Particular solutions in a convex pentagon

The vertices are A(0, 0), B(4, 0), C(5, 1), D(3, 2) and E(0, 1), anticlockwise. Enclose the lowest eigenvalues of the continuum −∇² with hard walls.

Bounds are rounded outwards (lower ones down, upper ones up), and the relative error ε is rounded up.

In polar coordinates about a corner, with θ = 0 on the next side and continuous across the polygon, write [ν] = J_ν(1.98r) sin νθ. If ν is a multiple of 180°/angle, this vanishes on both adjacent sides. The sum u of the terms below solves −∇²u = 1.98²u exactly, and is fitted to be small on the walls. Every fit starts from an accurate finite-element estimate of the level.

corner | angle | terms | r, θ at (2.8, 1) | value there
A | 90° | −0.02[2] + 0.78[4] | 2.973, 19.7° | 0.286
B | 135° | 0.63[4/3] − 0.15[8/3] + 0.14[4] − 0.26[16/3] | 1.562, 95.2° | 0.273
C | 71.57° | −0.41[2.515] − 0.04[5.030] | 2.200, 26.6° | −0.154
D | 135° | 1.54[4/3] + 0.04[8/3] + 0.19[4] + 0.34[16/3] | 1.020, 60.3° | 0.803
E | 108.43° | 0.09[1.660] + 0.13[3.320] − 0.48[4.980] | 2.800, 90.0° | −0.206

side | u at its midpoint, corner by corner | proved bound on its size along the side
AB | 0.0639 − 0.1030 + 0.0436 = 0.0045 | 0.017
BC | −0.0885 + 0.0223 + 0.0667 = 0.0005 | 0.021
CD | −0.1553 + 0.2055 − 0.0529 = −0.0027 | 0.013
DE | −0.0062 − 0.0646 + 0.0694 = −0.0014 | 0.013
EA | 0.0352 − 0.0724 + 0.0404 = 0.0032 | 0.0086

On the disc of radius 0.85 about (2.8, 1), the angular mean of u is 1.002 J₀(1.98r), whose square integrates to 1.002²π×0.85²(J₀² + J₁²), with J₀ = 0.408 and J₁ = 0.577 at the rim. So ‖u‖ ≥ 1.06. Then ε = (wall maximum)√area/‖u‖ ≤ 0.021√7/1.06 ≤ 0.053, and Moler–Payne puts a level between 1.98²/(1 ± ε), in [3.72, 4.14]. It is λ₁, since finite elements prove λ₂ ≥ 6.27. Longer sums, with the wavenumber refitted, give:

terms | relative error ε | lower | upper | time
16 | 0.025 | 3.85 | 4.05 | 0.1 s
24 | 0.0022 | 3.939 | 3.958 | 0.2 s
32 | 2.2×10⁻⁵ | 3.94833 | 3.94851 | 0.2 s
40 | 6.5×10⁻⁷ | 3.9484203 | 3.9484256 | 0.3 s

With one corner left out and all 32 terms placed at the others, ε is 0.035 without D (ν = 4/3), 0.021 without B (ν = 4/3), 0.0018 without E (ν = 1.660), 0.00058 without C (ν = 2.515) and 9.0×10⁻⁵ without A (ν = 2).

Higher levels are enclosed in the same way, and numbered by finite-element bounds on their neighbours.

level | the one before ≤ | the next ≥ | ε, 40 terms | enclosure
2 | 3.95 | 8.89 | 4.8×10⁻⁶ | 6.320488 to 6.320550
3 | 6.33 | 11.9 | 3.4×10⁻⁵ | 8.99734 to 8.99796
4 | 9.00 | 13.2 | 3.0×10⁻⁵ | 12.10627 to 12.10701